Young-diagram inequalities for an SU(3) strip with three sites, one triangle and one square per cell

For each n ∈ ℤ, the sites aₙ, bₙ and cₙ have three states (colours), P swaps two sites, and

H = Σₙ [P(aₙ, bₙ) + P(aₙ, cₙ) + P(aₙ, aₙ₊₁) + P(bₙ, cₙ) + P(cₙ, aₙ₊₂)].

Bound the ground-state energy per cell, e, in exact rationals.

Bounds and percentage ranges are rounded outwards (lower ends down, upper ends up), but values after ≈ are rounded to the nearest. The gap and percentages come from the printed bounds.

Averaged over n, let x = ⟨P(aₙ, bₙ)⟩, y = ⟨P(aₙ, cₙ)⟩, z = ⟨P(aₙ, aₙ₊₁)⟩, u = ⟨P(bₙ, cₙ)⟩ and v = ⟨P(cₙ, aₙ₊₂)⟩, so that e = x + y + z + u + v. A block here is two groups of sites, with one coupling inside each and one between them. The sum P(A) of all swaps in a group equals Σ(column − row) over the boxes of its Young diagram, which has at most three rows and is written by row lengths. The swaps across are P(A; B) = P(A ∪ B) − P(A) − P(B), and α⊗β → γ gives the diagrams of A, B and A ∪ B. A block's lowest level is a linear inequality on the means, and a linear program combines these.

Single bonds give x ≥ −1, y ≥ −1, z ≥ −1, u ≥ −1 and v ≥ −1, so e ≥ −1 − 1 − 1 − 1 − 1 = −5. Such blocks of three gain nothing in x, y, z, u and v alone.

Blocks of up to four sites:
- P(b₁, c₁, a₂; a₁) is least for [21]⊗[1] → [211], at −2 − 0 = −2, so x + y + z ≥ −2 (the last optimum had −3).
- 2P(a₁, c₁; b₁) − P(a₁, c₁) is least for [11]⊗[1] → [111], at 2(−3 + 1) − (−1) = −3, tied with [2]⊗[1] → [21], so 2x − y + 2u ≥ −3.
- P(c₁, b₃, c₃; a₃) is least for [21]⊗[1] → [211], at −2 − 0 = −2, so x + y + v ≥ −2 (was −3).
- P(a₁, a₃; c₁, a₂) is least for [11]⊗[2] → [211], at −2 + 1 − 1 = −2, tied with [2]⊗[11] → [211] and [2]⊗[2] → [22], so y + 2z + v ≥ −2 (was −4).
- P(a₁, b₁, a₃; c₁) is least for [21]⊗[1] → [211], at −2 − 0 = −2, so y + u + v ≥ −2 (was −3).
Then e = (3/11)(x + y + z) + (3/11)(2x − y + 2u) + (2/11)(x + y + v) + (4/11)(y + 2z + v) + (5/11)(y + u + v) ≥ −6/11 − 9/11 − 4/11 − 8/11 − 10/11 = −37/11 ≈ −3.3636. An optimal point is x = −10/11, y = −7/11, z = −5/11, u = −10/11, v = −5/11.

Blocks of five sites:
- P(c₁, a₂, b₃, c₃; a₃) is least for [22]⊗[1] → [221], at −2 − 0 = −2, tied with [31]⊗[1] → [311], so x + y + z + v ≥ −2 (was −27/11).
Then e = (x + y + z + v) + u ≥ −2 − 1 = −3. An optimal point is x = −2/3, y = −1/3, z = −1/3, u = −1, v = −2/3. Such blocks of six gain nothing in x, y, z, u and v alone.

All two-group blocks of up to six among nine consecutive sites (ordered a₁, b₁, c₁, a₂, …), with 24 unknowns, stay at −3.

From above, take products of antisymmetrized blocks. A swap is −1 inside one, and between blocks its mean is the chance of equal colours. Periods of 1, 2, 3 and 4 cells were searched.
- Single sites, repeated every two cells: give colour 1 to a₁, b₂, colour 2 to b₁, a₂ and colour 3 to c₁, c₂. Then x = 0, y = 0, z = 0, u = 0 and v = 0, so e ≤ 0.
- Pairs, repeated every two cells: antisymmetrize b₁c₁ in colours {1, 2} and b₂c₂ in colours {2, 3}; give colour 1 to a₂ and colour 3 to a₁. Then x = 0, y = 0, z = 0, u = −1 and v = 0, so e ≤ −1.
- Up to three sites, repeated every cell: antisymmetrize a₁b₁c₁ in a singlet. Then x = −1, y = −1, z = 1/3, u = −1 and v = 1/3, so e ≤ −7/3 ≈ −2.3333.

Numerically, weighted clusters of 9 sites certify e ≥ −2.760 (1 s for the best cluster tried), and a matrix-product state of bond dimension 32 certifies e ≤ −2.660 (5 s). The gap between the rational bounds −3 and −7/3 is 2/3, about 15% of the best upper bound's depth below the infinite-temperature energy of 5/3. By the numerical bounds, the rational lower bound's own error is 36 to 51% of that gap.

The matrix-product state has x = −0.881, y = −0.829, z = 0.001, u = −0.965 and v = 0.014 (uncertified). Its excess over −3, which includes its own error, is the sum of each inequality's slack times its multiplier:

inequality | slack | multiplier | product
x + y + z + v ≥ −2 | 0.305 | 1 | 0.305
u ≥ −1 | 0.035 | 1 | 0.035

These products, from the rounded means, add up to 0.340.

With coupling J on the v bonds, e = x + y + z + u + Jv. Other blocks then matter too:
- P(c₁, a₂, b₃, c₃, a₄; a₃) is least for [32]⊗[1] → [321], at 0 − 2 = −2, tied with [41]⊗[1] → [411], so x + y + 2z + v ≥ −2.

J | optimal x, y, z, u, v | e ≥
0 to 6/5 | −1, −1, 0, −1, 0 | −3
6/5 to 4 | −4/5, −1/5, 0, −4/5, −1 | −9/5 − J